The magnetization curve of the spin-3/2 XX sawtooth chain with single-ion anisotropy

Each cell n ∈ ℤ has spins aₙ and bₙ of length 3/2 (ħ = 1), and

H = H₀ − h Sᶻ_total, with H₀ = Σₙ [−(aˣₙbˣₙ + aʸₙbʸₙ) − (bˣₙaˣₙ₊₁ + bʸₙaʸₙ₊₁) + aˣₙaˣₙ₊₁ + aʸₙaʸₙ₊₁ + (aᶻₙ)² + (bᶻₙ)²].

Bound M, the ground state's Sᶻ per cell, for h ≥ 0.

Bounds on energies, M and h are rounded outwards (lower ones down, upper ones up). Widths come from the printed bounds.

Let e(h) be the ground-state energy per cell. At h = 2, the translates of

K = −(aˣ₁bˣ₁ + aʸ₁bʸ₁) − (bˣ₁aˣ₂ + bʸ₁aʸ₂) + aˣ₁aˣ₂ + aʸ₁aʸ₂ + 0.5 (aᶻ₁)² + 0.5 (aᶻ₂)² + (bᶻ₁)² − aᶻ₁ − aᶻ₂ − 2 bᶻ₁

add up to H. The lowest sectors of K begin at −3.625 for total Sᶻ = ½ (12 states), −4.184 for 3/2 (10), −3.886 for 5/2 (6) and −3 for 7/2 (3). So e(2) ≥ −4.184.

Below, L ≤ e comes in the same way from clusters of up to five spins, with the best added operator that cancels between translates. These are separate certificates, which are not printed, and L(2) = −3.92 improves on the bound from K. A matrix-product state with ⟨H₀⟩ ≤ ε and magnetization m (both rounded safely) gives e ≤ U = ε − hm, rounded up. Reversing all spins shows that M ≥ 0 for h > 0. A ground state at h is a trial state at h′, so (h′ − h)M ≤ U(h) − L(h′), and the best h′ on each side gives the last column. A cluster certificate proves M = 3 for h > 5.001.

h | ε | m | U | L | proved M
0 | −2.4759 | 0 | −2.4759 | −2.543 | within ±0.38
0.4 | −2.3918 | 0.4166 | −2.5584 | −2.624 | 0.03 to 0.67
0.8 | −2.2531 | 0.6486 | −2.7719 | −2.825 | 0.36 to 0.88
1.2 | −1.8846 | 1 | −3.0846 | −3.12 | 0.64 to 1.05
1.6 | −1.8846 | 1 | −3.4846 | −3.517 | 0.91 to 1.09
2 | −1.8846 | 1 | −3.8846 | −3.92 | 0.95 to 1.34
2.4 | −0.7426 | 1.5 | −4.3426 | −4.42 | 1.05 to 1.95
2.8 | 0.5372 | 2 | −5.0628 | −5.12 | 1.60 to 2.27
3.2 | 1.155 | 2.2016 | −5.8901 | −5.967 | 1.92 to 2.45
3.6 | 1.7551 | 2.3787 | −6.8082 | −6.895 | 2.11 to 2.60
4 | 2.3077 | 2.5243 | −7.7895 | −7.848 | 2.27 to 2.73
4.4 | 2.8934 | 2.6637 | −8.8268 | −8.90001 | 2.44 to 2.85
4.8 | 3.6308 | 2.8236 | −9.9224 | −9.967 | 2.59 to 2.95
5.2 | 4.5 | 3 | −11.1 | −11.1 | 3

The trial energy −1.8846 − h exceeds L(1.2) by at most 0.0354 and L(2) by at most 0.0354, so 1 − 0.0354/(h − 1.2) ≤ M ≤ 1 + 0.0354/(2 − h) in between. For 1.4 ≤ h ≤ 1.8, this keeps M within 0.82 to 1.18, where 1 is 1/3 of saturation. The trial state at h = 1.2 has, averaged over n, ⟨aᶻₙ⟩ = 0.476, ⟨bᶻₙ⟩ = 0.524, ⟨aˣₙbˣₙ + aʸₙbʸₙ⟩ = 0.991, ⟨bˣₙaˣₙ₊₁ + bʸₙaʸₙ₊₁⟩ = 0.991, ⟨aˣₙaˣₙ₊₁ + aʸₙaʸₙ₊₁⟩ = −0.937, ⟨(aᶻₙ)²⟩ = 0.558 and ⟨(bᶻₙ)²⟩ = 0.476.

At h = 1.6, the rows 1.2 and 2 give (−3.12 + 3.4846)/0.4 ≤ M ≤ (−3.4846 + 3.92)/0.4. That interval depends on the cluster (a run of sites in the order a₁, b₁, a₂, …) as follows.

best of up to three clusters of each length, by the sum of both L | L(1.2) | L(2) | M(1.6) | width, as a part of saturation | time
a₁b₁a₂ | −3.363 | −4.184 | 0.30 to 1.75 | 48% | 0.09 s
a₁…b₂ | −3.202 | −4.015 | 0.70 to 1.33 | 21% | 0.3 s
first table (up to 5 spins) | −3.12 | −3.92 | 0.91 to 1.09 | 6.0% | 3 s

The rounded table can't prove an exactly flat plateau, but it limits how wide one can be. A state of magnetization M has ⟨H₀⟩ ≥ L + hM for every row of the first table. To be a ground state it must lie at or below every trial energy, which is possible only between the fields listed here for chosen values of M.

M | ⟨H₀⟩ ≥ | lowest h | highest h
0 | −2.543 | 0 | (−2.3918 + 2.543)/0.4166 ≤ 0.37
1 | −1.917 | (−1.917 + 2.2531)/(1 − 0.6486) ≥ 0.95 | (−0.7426 + 1.917)/(1.5 − 1) ≤ 2.35
2 | 0.48 | (0.48 + 0.7426)/(2 − 1.5) ≥ 2.44 | (1.155 − 0.48)/(2.2016 − 2) ≤ 3.35